Lehmann's bounds on three ¹Σ⁺ levels of two electrons on charges 5/2 and 1/2 at R = 1.5 bohr

Two electrons move in the continuum around fixed point charges: X(1) and X(2) are a distance R apart, where R = 1.5. In atomic units Ĥ = h₁ + h₂ + 1/r₁₂, with h = −∇²/2 − (5/2)/r_X(1) − (1/2)/r_X(2). Energies omit the Coulomb energy among the centres, (5/4)/1.5 ≈ 0.833. The point group is C∞v, of whose rotations about the z axis only multiples of 45° are used to sort the states. In the sector ¹Σ⁺ (totally symmetric), the levels are E₀ ≤ E₁ ≤ …, with each multiplet counted once. Enclose the lowest few together.

Energy bounds are rounded outwards (lower ones and ρ down, upper ones up), and certified gaps are rounded up. Heights above E₀ and their percentages come from the printed bounds.

The states of h below −0.23 are counted by the eigenvalues above 1 of its Birman–Schwinger kernel. Expanding that in 1300 Sturmians, with a bound on the rest, shows that eigenvalue number 31 is at most 0.901, so there are only 30: 10×σ + 6×π + 3×δ + φ. Gaussian orbitals |i⟩ approximate those, and 3×π + 5×σ + δ more allow for correlation. Bounds on their residuals prove h ≥ Σ eᵢ|i⟩⟨i| − 0.23(1 − P), where P projects on all 43. These are the main ones used below, with their radius about the centre of charge, their mean inverse distance from each kind of centre (which shows where they sit) and their e:

orbital | √⟨r²⟩ | ⟨1/r_X(1)⟩ | ⟨1/r_X(2)⟩ | e
1σ | 0.728 | 2.50 | 0.68 | −3.462
2σ | 1.83 | 0.73 | 0.99 | −1.212
3σ | 2.46 | 0.66 | 0.37 | −0.960
4σ | 3.6 | 0.36 | 0.40 | −0.523
5σ | 4.4 | 0.32 | 0.38 | −0.519
6σ | 5.3 | 0.30 | 0.21 | −0.448
7σ | 7.3 | 0.20 | 0.21 | −0.291

Without repulsion a configuration has its bare energy, the sum of its e. A state with an electron outside P is only known to lie above −3.462 − 0.23 = −3.692, a ceiling on every bound from these orbitals. Bazley's projection restores part of the repulsion: by Cauchy–Schwarz, 1/r₁₂ is at least the operator that is (Q r₁₂ Q)⁻¹ on a set Q of configurations and 0 elsewhere, so that replacement lowers every level.

Alone in Q, a configuration is lifted by 1/⟨r₁₂⟩, which is less than its true ⟨1/r₁₂⟩, while the others stay at their bare energies. The lowest few are:

sector | configuration | bare | ⟨r₁₂⟩ | bare + 1/⟨r₁₂⟩ | ⟨1/r₁₂⟩
¹Σ⁺ | (1σ)² | −3.462 − 3.462 = −6.924 | 0.8753 | −5.78 | 1.56
¹Σ⁺ | 1σ 2σ | −3.462 − 1.212 = −4.674 | 1.847 | −4.13 | 0.733
¹Σ⁺ | 1σ 3σ | −3.462 − 0.960 = −4.422 | 2.248 | −3.98 | 0.626
¹Σ⁺ | 1σ 4σ | −3.462 − 0.523 = −3.985 | 3.467 | −3.70 | 0.362
¹Σ⁺ | 1σ 5σ | −3.462 − 0.519 = −3.981 | 4.207 | −3.74 | 0.321
¹Σ⁺ | 1σ 6σ | −3.462 − 0.448 = −3.910 | 4.873 | −3.70 | 0.292
¹Σ⁺ | 1σ 7σ | −3.462 − 0.291 = −3.753 | 6.861 | −3.61 | 0.199

That projection supplies a ρ ≤ Eₙ. Take the lowest n Ritz functions ψ of K correlated Gaussians, with upper bounds λ and residuals r = (Ĥ − λ)ψ. If their matrix of (Ĥ − x)(Ĥ − ρ) has k negative eigenvalues, then at least k levels lie between x and ρ, so Eₙ₋ₖ > x. That is Lehmann's bound. Even with half its kinetic energy, h is certified to stay above −6.7. So with T the electrons' kinetic energy and any s > 0, Ĥ + c ≥ (T + s)/2 for c = 13.4 + s/2. Dividing the product by Ĥ + c gives a weighted bound, in which (ρ + c)μ takes the place of ‖r‖² when x is near λ, for a certified μ ≥ 2⟨r|(T + s)⁻¹|r⟩. For comparison, "one by one" estimates the gap from applying that to single functions from the top down, each taking as its ρ the better of the result for the level above and Bazley's bound on it.

¹Σ⁺ has 15·16/2 (σ⊗σ) + 9·10/2 (π⊗π) + 4·5/2 (δ⊗δ) + 1·2/2 (φ⊗φ) = 176 configurations. With Q made from the lowest orbitals:

orbitals | size of Q | E₀ ≥ | E₁ ≥ | E₂ ≥ | E₃ ≥
1 | 1 | −5.782 | −4.674 | −4.422 | −3.985
2 | 3 | −5.768 | −4.422 | −4.117 | −3.985
4 | 4 | −5.765 | −4.422 | −4.116 | −3.985
5 | 7 | −5.746 | −4.117 | −3.985 | −3.981
7 | 16 | −5.742 | −4.108 | −3.950 | −3.910
13 | 22 | −5.741 | −4.107 | −3.949 | −3.910
17 | 52 | −5.735 | −4.104 | −3.946 | −3.725
30 | 83 | −5.732 | −4.104 | −3.944 | −3.725
35 | 126 | −5.699 | −4.087 | −3.932 | −3.719
43 | 176 | −5.585 | −4.062 | −3.915 | −3.711

Take n = 3, ρ = −3.711, s = 5 and c = 15.9. In brackets is each Ritz value's gap to its weighted lower bound, with both rounded outwards:

K | λ₀ | λ₁ | λ₂ | seconds
12 | −5.489 (1.491) | −3.996 (2.396) | −3.871 (1.940) | 0.6
24 | −5.509 (0.074) | −4.035 (0.744) | −3.899 (0.453) | 1.0
48 | −5.5136 (0.0098) | −4.045 (0.083) | −3.904 (0.090) | 2.7
96 | −5.51419 (0.00100) | −4.0461 (0.0083) | −3.9050 (0.0100) | 7.3
192 | −5.514243 (0.000090) | −4.04628 (0.00088) | −3.90514 (0.00096) | 22
384 | −5.5142481 (0.0000094) | −4.04629 (0.00013) | −3.90515 (0.00016) | 90

At K = 384, the certified gaps compare with the estimates from the matrix's diagonal alone:

level | ‖r‖²/(ρ − λ) | unweighted gap | μ(ρ + c)/(ρ − λ) | weighted gap | one by one
E₀ | 0.180/1.8032481 ≈ 0.10 | 0.11 | 1.38×10⁻⁶·12.189/1.8032481 ≈ 9.3×10⁻⁶ | 0.0000094 | 1.1×10⁻⁵
E₁ | 0.229/0.33529 ≈ 0.68 | 1.1 | 3.18×10⁻⁶·12.189/0.33529 ≈ 0.00012 | 0.00013 | 0.00027
E₂ | 0.231/0.19415 ≈ 1.2 | 0.83 | 2.43×10⁻⁶·12.189/0.19415 ≈ 0.00015 | 0.00016 | 0.00015

level | leading configurations (uncertified) | best enclosure | height above E₀
E₀ | (1σ)² 95% | [−5.5142575, −5.5142481] | —
E₁ | 1σ 2σ 83%, 1σ 5σ 10% | [−4.04642, −4.04629] | [1.4678281, 1.4679675] (±0.0047%)
E₂ | 1σ 3σ 77%, 1σ 6σ 18% | [−3.90531, −3.90515] | [1.6089381, 1.6091075] (±0.0053%)